Three strictly correlated electrons in a row of two model atoms

On a continuous line, the density ρ is a sum of normalized peaks, with weights 1.9 for exp(−3|x|) and 1.1 for exp(−|x − 5|). Pairs at distance d repel with w = exp(−d/5)/d. V is the least mean repulsion of any plan, a joint distribution of the three positions with density ρ.

Bounds on the repulsion are rounded outwards (lower ones down, upper ones up), but the terms of a sum to the nearest. Gaps come from the printed numbers.

Let N(x) be the mean number to the left of x. For falling, convex w, Seidl's plan is optimal (Colombo, De Pascale and Di Marino): draw t uniformly from (0, 1), and put the electrons where N(x) = t, t + 1 and t + 2. It keeps the count in every interval as steady as whole numbers allow. Here the electrons' territories meet at x = 0.02 and 3.30.

To bound its energy, cut t into K equal slices. Since w is convex, a pair's mean repulsion in a slice is at least w at its mean distance (Jensen), and at most the chord of w there, drawn across all distances that the positions' ranges allow (w at the least, if they are unbounded). For K = 5, with the chords from unrounded positions:
t | ranges of the positions | mean positions | repulsion ≥ | ≤
0 to 0.2 | −∞ to −0.52, 0.02 to 0.10, 3.30 to 4.39 | −0.86, 0.06, 3.94 | 0.904 + 0.080 + 0.119 ≥ 1.10 | 1.91
0.2 to 0.4 | −0.52 to −0.29, 0.10 to 0.21, 4.39 to 4.90 | −0.393, 0.152, 4.671 | 1.645 + 0.072 + 0.090 ≥ 1.80 | 2.00
0.4 to 0.6 | −0.29 to −0.15, 0.21 to 0.38, 4.90 to 5.32 | −0.218, 0.288, 5.101 | 1.786 + 0.065 + 0.079 ≥ 1.93 | 2.12
0.6 to 0.8 | −0.15 to −0.06, 0.38 to 0.73, 5.32 to 6.01 | −0.105, 0.523, 5.625 | 1.404 + 0.055 + 0.071 ≥ 1.53 | 1.74
0.8 to 1 | −0.06 to 0.02, 0.73 to 3.30, 6.01 to ∞ | −0.02, 1.73, 7.01 | 0.403 + 0.035 + 0.066 ≥ 0.50 | 1.07

Averaging over the slices, with the last upper bound standing for V in gap/V:
K | V ≥ | V ≤ | gap/V | time
1 | 1.10 | no bound | – | <0.01 s
2 | 1.16 | 3.77 | 182% | <0.01 s
5 | 1.372 | 1.768 | 28% | 0.02 s
20 | 1.426 | 1.459 | 2.3% | 0.05 s
100 | 1.43072 | 1.43306 | 0.16% | 0.2 s
500 | 1.431041 | 1.431282 | 0.017% | 1 s

The dual certificate is the Kantorovich potential u, whose slope at x is the leftward force from the other electrons when one is at x. With u(−∞) = 0, uncertified and from unrounded positions:
x | ρ | N(x) | the others | u′ | u
−1 | 0.14 | 0.049 | 0.0, 3.7 | 0.95 | 0.89
0 | 2.9 | 0.954 | 2.7, 7.5 | 0.14 | 3.27
1 | 0.15 | 1.863 | 0.0, 6.4 | −0.89 | 0.96
2 | 0.034 | 1.925 | 0.0, 7.0 | −0.20 | 0.52
3 | 0.075 | 1.974 | 0.0, 8.1 | −0.07 | 0.40
4 | 0.20 | 2.102 | −0.7, 0.1 | −0.09 | 0.31
5 | 0.55 | 2.450 | −0.3, 0.2 | −0.06 | 0.24
6 | 0.20 | 2.798 | −0.1, 0.7 | −0.04 | 0.19
7 | 0.074 | 2.926 | 0.0, 2.0 | −0.04 | 0.15
8 | 0.027 | 2.973 | 0.0, 3.0 | −0.04 | 0.11
9 | 0.010 | 2.990 | 0.0, 3.2 | −0.03 | 0.07

Moving the peaks, with their shapes fixed (K = 200):
centres | V ≥ | V ≤
0, 2.5 | 1.9041 | 1.9053
0, 3.75 | 1.57921 | 1.58021
0, 7.5 | 1.31788 | 1.31872
0, 10 | 1.28055 | 1.28150